Ising model on the square lattice, with J₁, J₂, J₃, W₁, W₂ and h

The infinite square lattice consists of the integer points (x, y), with metric R² = x² + y². Each site has a spin σ = ±1, and H = Σ J σᵢσⱼ + Σ W σᵢσⱼσₖ − Σ h σᵢ, counting each pair once, with couplings labelled by symmetry class. W₁ acts on every image of the right triangle (0,0), (1,0), (0,1) (4 per site). W₂ acts on every image of the straight row (0,0), (1,0), (2,0) (2 per site).

class | R² | example | pairs per site
1 | 1 | (0,0) to (1,0) | 2
2 | 2 | (0,0) to (1,1) | 2
3 | 4 | (0,0) to (2,0) | 2

Bound the ground-state energy per site, E₀, for (J₁, J₂, J₃, W₁, W₂, h) = (−20, 4, 11, 6, −4, 15), (4, 3, 3, −1, −2, 7), (6, 1, 3, −2, 2, 2), (3, 2, 1, −1, 1, 3) and (6, 3, 3, −2, −1, 15).

With spatial averages M = ⟨σ⟩, C = ⟨σᵢσⱼ⟩ and T = ⟨σᵢσⱼσₖ⟩, the energy per site is E = 2J₁C₁ + 2J₂C₂ + 2J₃C₃ + 4W₁T₁ + 2W₂T₂ − hM. An inequality that holds in every state of a small cluster can be averaged over all the cluster's symmetry images. That makes it a linear constraint on these moments in any configuration, periodic or not. Below, a, b, c, … are the values on a cluster's sites, in order, and brackets give the classes of their pairs. Each step adds a constraint that the last optimum violates, and minimizes E again. The steps were picked from a wider search, with the final certificate known.

For (−20, 4, 11, 6, −4, 15), E = −15M − 40C₁ + 8C₂ + 22C₃ + 24T₁ − 8T₂. Term by term, E ≥ −117 at the moments (M, C₁, C₂, C₃, T₁, T₂) = (1, 1, −1, −1, −1, 1).
On the pair a (0,0), b (2,0) [in class 3], L₁ = ⟨(1−a)(1−b)⟩ = 1 − 2M + C₃ ≥ 0. It was −2 at the last optimum; now linear programming gives E ≥ −102 at (0, 1, −1, −1, −1, 1).
On the straight row a (0,0), b (1,0), c (2,0) [ab, bc in class 1; ac in 3], ⟨(a−b+c)²⟩ = 3 − 4C₁ + 2C₃ ≥ 1, as the sum is odd, so L₂ = 1 − 2C₁ + C₃ ≥ 0. It was −2; now E ≥ −73 at (1, 1, −1, 1, −1, 1).
On (0,0), (1,1) [in class 2], L₃ = ⟨(1−a)(1−b)⟩ = 1 − 2M + C₂ ≥ 0. It was −2; now E ≥ −62 at (0, 0, −1, −1, −1, 1).
On (0,0), (2,0), (1,1) [ac, bc in 2; ab in 3], (a+b+c)² ≥ 1 gives L₄ = 1 + 2C₂ + C₃ ≥ 0. It was −2; now E ≥ −181/3 at (1/3, 1/3, −1/3, −1/3, −1, 1).
On (0,0), (1,0), (0,1) [ab, ac in 1; bc in 2; abc in T₁], L₅ = ⟨(1+a)(1−b)(1−c)⟩ = 1 − M − 2C₁ + C₂ + T₁ ≥ 0. It was −4/3; now E ≥ −54 at (0, 0, 0, −1, −1, 1).
On (0,0), (1,0), (2,0) [ab, bc in 1; ac in 3; abc in T₂], L₆ = ⟨(1+a)(1−b)(1+c)⟩ = 1 + M − 2C₁ + C₃ − T₂ ≥ 0. It was −1; now E ≥ −46 at (0, 0, 0, −1, −1, 0).
On a (−1,0), b (0,0), c (1,0), d (0,1) [ad, cd in 2; ac in 3; abc in T₂; abd, bcd in T₁], ⟨(1−a)(1−b)(1−c)(1+d) + (1+a)(1−b)(1+c)(1−d)⟩ = 2 − 2M − 4C₂ + 2C₃ + 4T₁ − 2T₂, so L₇ = 1 − M − 2C₂ + C₃ + 2T₁ − T₂ ≥ 0. It was −2; now E ≥ −33 at (−3/5, 1/5, −1/5, −3/5, −1, −3/5).
On the centred square a (0,−1), b (−1,0), c (0,0), d (1,0), e (0,1), add these lines, whose means follow the arrows:
  2c − (a + b + d + e) → −2M
  −(ac + bc + cd + ce) → −4C₁
  ab + ad + be + de → 4C₂
  ae + bd → 2C₃
  abc + acd + bce + cde → 4T₁
  ace + bcd → 2T₂
Over 2⁵ states the least sum is −2, so L₈ = 1 − M − 2C₁ + 2C₂ + C₃ + 2T₁ + T₂ ≥ 0. It was −12/5; now E ≥ −85/3 at (1/3, 1/3, 0, −1/3, 0, 1/3).
The certificate is E + 85/3 = (13/3)L₁ + (19/3)L₅ + (53/6)L₆ + 4L₇ + (29/6)L₈, in which no term is negative. From above, a search of periodic cells suggests σ = −1 only where 3x + 2y ≡ 0, 1, 3, 10 mod 12 (12-site cell). Per cell 8 of 24, 12 of 24 and 16 of 24 pairs are antiparallel, which matches the optimum, so E₀ = −85/3.
Relative to the ordering energy (a uniformly random configuration’s energy minus this one’s), 85/3, the gap went 313%, 260%, 158%, 119%, 113%, 91%, 62%, 16%, 0, and dropping one constraint reopens it to 5.6% (L₁), 24% (L₅), 21% (L₆), 56% (L₇) or 16% (L₈). For general couplings the multipliers are (2J₁ + 3J₂ + 4J₃ − 6W₁ − 4W₂ + 2h)/6 on L₁, (4W₂ − 2J₁ − 3J₂ − 2W₁)/2 on L₂, (h − 2J₁ − 4J₃ − 2W₂)/3 on L₅, (2J₁ + 6J₂ + 4J₃ − 10W₂ − h)/6 on L₆, (2W₁ − J₂)/2 on L₇ and (2J₁ + 3J₂ + 4J₃ + 6W₁ + 2W₂ − h)/6 on L₈. Varying h alone, the proof holds for 2 ≤ h ≤ 44. Below 2 the structure is beaten by σ = −1 everywhere, with moments (−1, 1, 1, 1, −1, −1). Above 44 it is beaten by σ = +1 everywhere, with moments (1, 1, 1, 1, 1, 1).

For (4, 3, 3, −1, −2, 7), E = −7M + 8C₁ + 6C₂ + 6C₃ − 4T₁ − 4T₂. With L₁ to L₈, E ≥ −67/3 at (1/3, −1, −1/3, −1/3, 1, 1).
On (0,0), (1,0) [in class 1], L₉ = ⟨(1−a)(1−b)⟩ = 1 − 2M + C₁ ≥ 0. It was −2/3; now E ≥ −22 at (0, −1, 0, −1, 1, 1).
On the sites of L₆, L₁₀ = ⟨(1−a)(1−b)(1−c)⟩ = 1 − 3M + 2C₁ + C₃ − T₂ ≥ 0. It was −3; now E ≥ −15 at (−1, −1, 0, −1, 1, 1).
On the sites of L₁, L₁₁ = ⟨(1+a)(1+b)⟩ = 1 + 2M + C₃ ≥ 0. It was −2; now E ≥ −71/5 at (−3/5, −1, −3/5, 1/5, 1, 1).
On the square a (0,−1), b (−1,0), c (1,0), d (0,1) [ab, ac, bd, cd in 2; ad, bc in 3], ⟨(a+b+c+d+1)²⟩ = 5 + 8M + 8C₂ + 4C₃ ≥ 1, so L₁₂ = 1 + 2M + 2C₂ + C₃ ≥ 0. It was −6/5; now E ≥ −12 at (0, −1, −1, 1, 1, 0).
On the sites of L₈, add:
  −(a + b + d + e) − 2c → −6M
  ac + bc + cd + ce → 4C₁
  ab + ad + be + de → 4C₂
  ae + bd → 2C₃
  −(abc + acd + bce + cde) → −4T₁
  −(ace + bcd) → −2T₂
Over 2⁵ states the least sum is −2, so L₁₃ = 1 − 3M + 2C₁ + 2C₂ + C₃ − 2T₁ − T₂ ≥ 0. It was −4; now E ≥ −33/5 at (−3/5, −1, 0, 1/5, 0, 1).
On a (0,0), b (1,0), c (2,0), d (0,1), e (1,1), f (2,1), g (1,2), add:
  d + e + f → 3M
  2(ab + ad + bc + be + cf) + de + ef → 12C₁
  2(ae + ce) + bd + bf − (dg + fg) → 4C₂
  4ac + df → 5C₃
  2(af + cd) − 2(ag + cg) → 0, in a further class 4, with R² = 5
  bde + bef + deg + efg → 4T₁
  −def − 2abc → −3T₂
Over 2⁷ states the least sum is −7, so L₁₄ = 7 + 3M + 12C₁ + 4C₂ + 5C₃ + 4T₁ − 3T₂ ≥ 0. It was −44/5; now E ≥ −43/7 at (−1/7, −1/7, 0, −5/7, 0, 3/7).
The certificate is E + 43/7 = (3/14)L₇ + (17/14)L₁₀ + (8/7)L₁₁ + (5/7)L₁₂ + (33/14)L₁₃ + (1/14)L₁₄. Take σ = +1 only where 6x − y ≡ 0, 1, 4, 5, 8, 11 mod 14 (14-site cell). Per cell 16 of 28, 14 of 28 and 24 of 28 pairs are antiparallel, which matches the optimum, so E₀ = −43/7.
Relative to the ordering energy, 43/7, the gap went 264%, 258%, 144%, 131%, 95%, 7.4%, 0, and dropping one constraint reopens it to 3.6% (L₁₀), 10% (L₁₁), 2.1% (L₁₂), 95% (L₁₃) or 7.4% (L₁₄). Dropping just L₇ costs nothing. As C₂ = −(1/2)L₁₁ + (1/2)L₁₂, any configuration within ε of E₀ has −(7/16)ε ≤ C₂ ≤ (7/10)ε.

For (6, 1, 3, −2, 2, 2), E = −2M + 12C₁ + 2C₂ + 6C₃ − 8T₁ + 4T₂. With L₁ to L₁₄, E ≥ −126/5 at (−1/5, −1, 1, −3/5, 1, −1).
On the sites of L₂, (a+b+c)² ≥ 1 gives L₁₅ = 1 + 2C₁ + C₃ ≥ 0. It was −8/5; now E ≥ −88/5 at (−3/5, −1, −2/5, 1, 1, −1).
On (0,0), (1,0), (0,1) [ab, ac in 1; bc in 2], (a+b+c)² ≥ 1 gives L₁₆ = 1 + 2C₁ + C₂ ≥ 0. It was −7/5; now E ≥ −226/13 at (−5/13, −6/13, −1/13, −1/13, 1, −1).
On the sites of L₆, L₁₇ = ⟨(1+a)(1+b)(1+c)⟩ = 1 + 3M + 2C₁ + C₃ + T₂ ≥ 0. It was −28/13; now E ≥ −50/3 at (1/3, −1/3, 1, −1/3, 1, −1).
On the sites of L₅, L₁₈ = ⟨(1−a)(1−b)(1−c)⟩ = 1 − 3M + 2C₁ + C₂ − T₁ ≥ 0. It was −2/3; now E ≥ −15 at (1/4, −1/8, 1, −1/2, 1, −1).
On the sites of L₁₄, add:
  −b − 2(a + c) → −5M
  2(ad + be + cf + de + ef) − 2eg → 8C₁
  ae + ce − 2(dg + fg) → −2C₂
  3ac + 2df → 5C₃
  2(af + cd) − 2(ag + cg) → 0, in class 4
  −2(bde + bef + deg + efg) − 3(abe + bce) → −14T₁
  3abc + 2(beg + def) → 7T₂
Over 2⁷ states the least sum is −9, so L₁₉ = 9 − 5M + 8C₁ − 2C₂ + 5C₃ − 14T₁ + 7T₂ ≥ 0. It was −75/4; now E ≥ −584/69 at (13/69, −5/23, −2/69, −13/23, −2/69, −13/23).
On a (0,0), b (1,0), c (2,0), d (0,1), e (1,1), f (2,1), g (0,2), k (2,2), add:
  −(a + c) − 2(b + e + g + k) → −10M
  2be + ab + bc + de + ef → 6C₁
  bd + bf − (eg + ek) → 0, in class 2
  2gk + ag + ck → 4C₃
  −(abe + ade + bce + bde + bef + cef + deg + efk) → −8T₁
  adg + cfk → 2T₂
Over 2⁸ states the least sum is −6, so L₂₀ = 3 − 5M + 3C₁ + 2C₃ − 4T₁ + T₂ ≥ 0. It was −4/23; now E ≥ −374/45 at (7/45, −1/5, −1/9, −7/15, 1/45, −3/5).
On the sites of L₁₄, add:
  −(d + f + g) − 3e → −6M
  ab + ad + bc + be + cf + de + ef + eg → 8C₁
  ae + bd + bf + ce + dg + fg → 6C₂
  ac + bg → 2C₃
  −(ade + bde + bef + cef + deg + efg) → −6T₁
  abc − beg → 0
Over 2⁷ states the least sum is −4, so L₂₁ = 2 − 3M + 4C₁ + 3C₂ + C₃ − 3T₁ ≥ 0. It was −2/15; now E ≥ −74/9 at (17/99, −7/33, −7/99, −5/11, −1/99, −7/11).
The certificate is E + 74/9 = (29/12)L₁₇ + (1/18)L₁₈ + (1/36)L₁₉ + (25/18)L₂₀ + (2/3)L₂₁. Take σ = −1 only at (0,0), (2,0), (1,1), (1,2), with periods (3,0), (0,3) (9-site 3×3 cell). Per cell 12 of 18, 8 of 18 and 12 of 18 pairs are antiparallel, and the moments are (1/9, −1/3, 1/9, −1/3, 1/9, −1/3), so E₀ = −74/9.
Relative to the ordering energy, 74/9, the gap went 206%, 114%, 111%, 103%, 82%, 2.9%, 1.1%, 0, and dropping one constraint reopens it to 17% (L₁₇), 0.34% (L₁₈), 2.8% (L₁₉), 2.9% (L₂₀) or 1.1% (L₂₁). The simpler choice of σ = −1 only where 3x − y ≡ 0, 1, 2, 5 mod 8 (8-site cell) has moments (0, 0, −1/4, −1/2, 1/4, −1/2), so the certificate's nonzero terms are L₁₈ = 1/2 and L₂₀ = 1/2, and it lies (1/18)·(1/2) + (25/18)·(1/2) = 13/18 above the lower bound.

For (3, 2, 1, −1, 1, 3), E = −3M + 6C₁ + 4C₂ + 2C₃ − 4T₁ + 2T₂. With L₁ to L₂₁, E ≥ −125/27 at (7/81, −5/27, −23/81, 1/9, 7/81, −1).
On the sites of L₁₄, add:
  −b → −M
  4be + 3(ab + bc + de + ef) + 2(ad + cf) − 2eg → 18C₁
  4(ae + ce) + bd + bf − 2(dg + fg) → 6C₂
  3ac + 2df → 5C₃
  2(af + cd) − 2(ag + cg) → 0, in class 4
  −(abd + abe + ade + bce + bcf + cef) − 2(bde + bef + deg + efg) → −14T₁
  3abc + 2(beg + def) → 7T₂
Over 2⁷ states the least sum is −11, so L₂₂ = 11 − M + 18C₁ + 6C₂ + 5C₃ − 14T₁ + 7T₂ ≥ 0. It was −16/9; now E ≥ −201/47 at (1/47, −13/47, −21/47, 15/47, −3/47, −39/47).
On the sites of L₁₄, add:
  −b → −M
  2(ab + ad + bc + be + cf + de + ef) − 2eg → 12C₁
  3(ae + ce) + 2(bd + bf) → 10C₂
  3ac + 2df → 5C₃
  2(af + cd) − 2(ag + cg) → 0, in class 4
  −(abe + bce) → −2T₁
  3abc + 2(beg + def) → 7T₂
Over 2⁷ states the least sum is −9, so L₂₃ = 9 − M + 12C₁ + 10C₂ + 5C₃ − 2T₁ + 7T₂ ≥ 0. It was −136/47; now E ≥ −529/127 at (17/127, 7/127, −49/127, 39/127, 41/127, −119/127).
On a (0,0), b (1,0), c (2,0), d (0,1), e (1,1), f (2,1), g (0,2), k (1,2), add:
  −(c + f + g + k) − 2a − 3e → −9M
  be + cf + de + ef + ek + gk → 6C₁
  bf + dk + fk → 3C₂
  ac + ag → 2C₃
  −(abe + ade + bce + bef + cef + deg + dek + efk + egk) → −9T₁
  abc + adg → 2T₂
Over 2⁸ states the least sum is −5, so L₂₄ = 5 − 9M + 6C₁ + 3C₂ + 2C₃ − 9T₁ + 2T₂ ≥ 0. It was −152/127; now E ≥ −4 at (0, 0, −1/4, −1/2, 1/4, −1/2).
The certificate is E + 4 = (3/152)L₈ + (5/608)L₁₉ + (37/76)L₂₁ + (1/16)L₂₂ + (105/608)L₂₃ + (21/152)L₂₄. Take σ = −1 only where 3x − y ≡ 0, 1, 2, 5 mod 8 (8-site cell). Per cell 8 of 16, 10 of 16 and 12 of 16 pairs are antiparallel, which matches the optimum, so E₀ = −4.
Relative to the ordering energy, 4, the gap went 16%, 6.9%, 4.1%, 0, and dropping one constraint reopens it to 7.5% (L₂₁), 5.4% (L₂₂), 6.9% (L₂₃) or 4.1% (L₂₄). Dropping just L₈ or L₁₉ costs nothing. The simpler choice of σ = −1 only where x − y ≡ 0 mod 3 (3-site cell) has moments (1/3, −1/3, 1/3, −1/3, −1/3, −1), so the certificate's nonzero terms are L₂₁ = 4/3, L₂₂ = 8/3 and L₂₄ = 4/3, and it lies (37/76)·(4/3) + (1/16)·(8/3) + (21/152)·(4/3) = 1 above the lower bound.

For (6, 3, 3, −2, −1, 15), E = −15M + 12C₁ + 6C₂ + 6C₃ − 8T₁ − 2T₂. With L₁ to L₂₄, E ≥ −141/19 at (3/19, −5/19, 0, −9/19, 0, −9/19).
On a (0,0), b (1,0), c (2,0), d (0,1), e (1,1), f (2,1), g (0,2), k (1,2), l (2,2), add:
  −(b + d + f + k) − 4e → −8M
  2(be + de + ef + ek) + ab + ad + bc + cf + dg + fl + gk + kl → 16C₁
  2(ae + ce + eg + el) + bd + bf + dk + fk → 12C₂
  ac + ag + cl + gl → 4C₃
  −(bde + bef + dek + efk) → −4T₁
  abc + adg + cfl + gkl → 4T₂
Over 2⁹ states the least sum is −8, so L₂₅ = 2 − 2M + 4C₁ + 3C₂ + C₃ − T₁ + T₂ ≥ 0. It was −6/19; now E ≥ −51/7 at (1/7, −1/7, 0, −5/7, 0, −3/7).
The certificate is E + 51/7 = (1/7)L₁ + (15/14)L₁₀ + (31/14)L₁₃ + (11/21)L₁₅ + (16/21)L₂₀ + (11/21)L₂₅. Take σ = −1 only where 6x − y ≡ 0, 1, 4, 5, 8, 11 mod 14 (14-site cell). Per cell 16 of 28, 14 of 28 and 24 of 28 pairs are antiparallel, which matches the optimum, so E₀ = −51/7.
Relative to the ordering energy, 51/7, the gap went 1.9%, 0, and dropping one constraint reopens it to 4.7% (L₁₀), 17% (L₁₃), 1.6% (L₂₀) or 1.9% (L₂₅). Dropping just L₁ or L₁₅ costs nothing. As C₂ = (1/4)L₁ − (1/4)L₁₀ + (1/4)L₁₃ − (1/12)L₁₅ − (1/6)L₂₀ + (1/6)L₂₅, any configuration within ε of E₀ has −(7/30)ε ≤ C₂ ≤ (7/4)ε.

The searches whose results were kept took 2 s.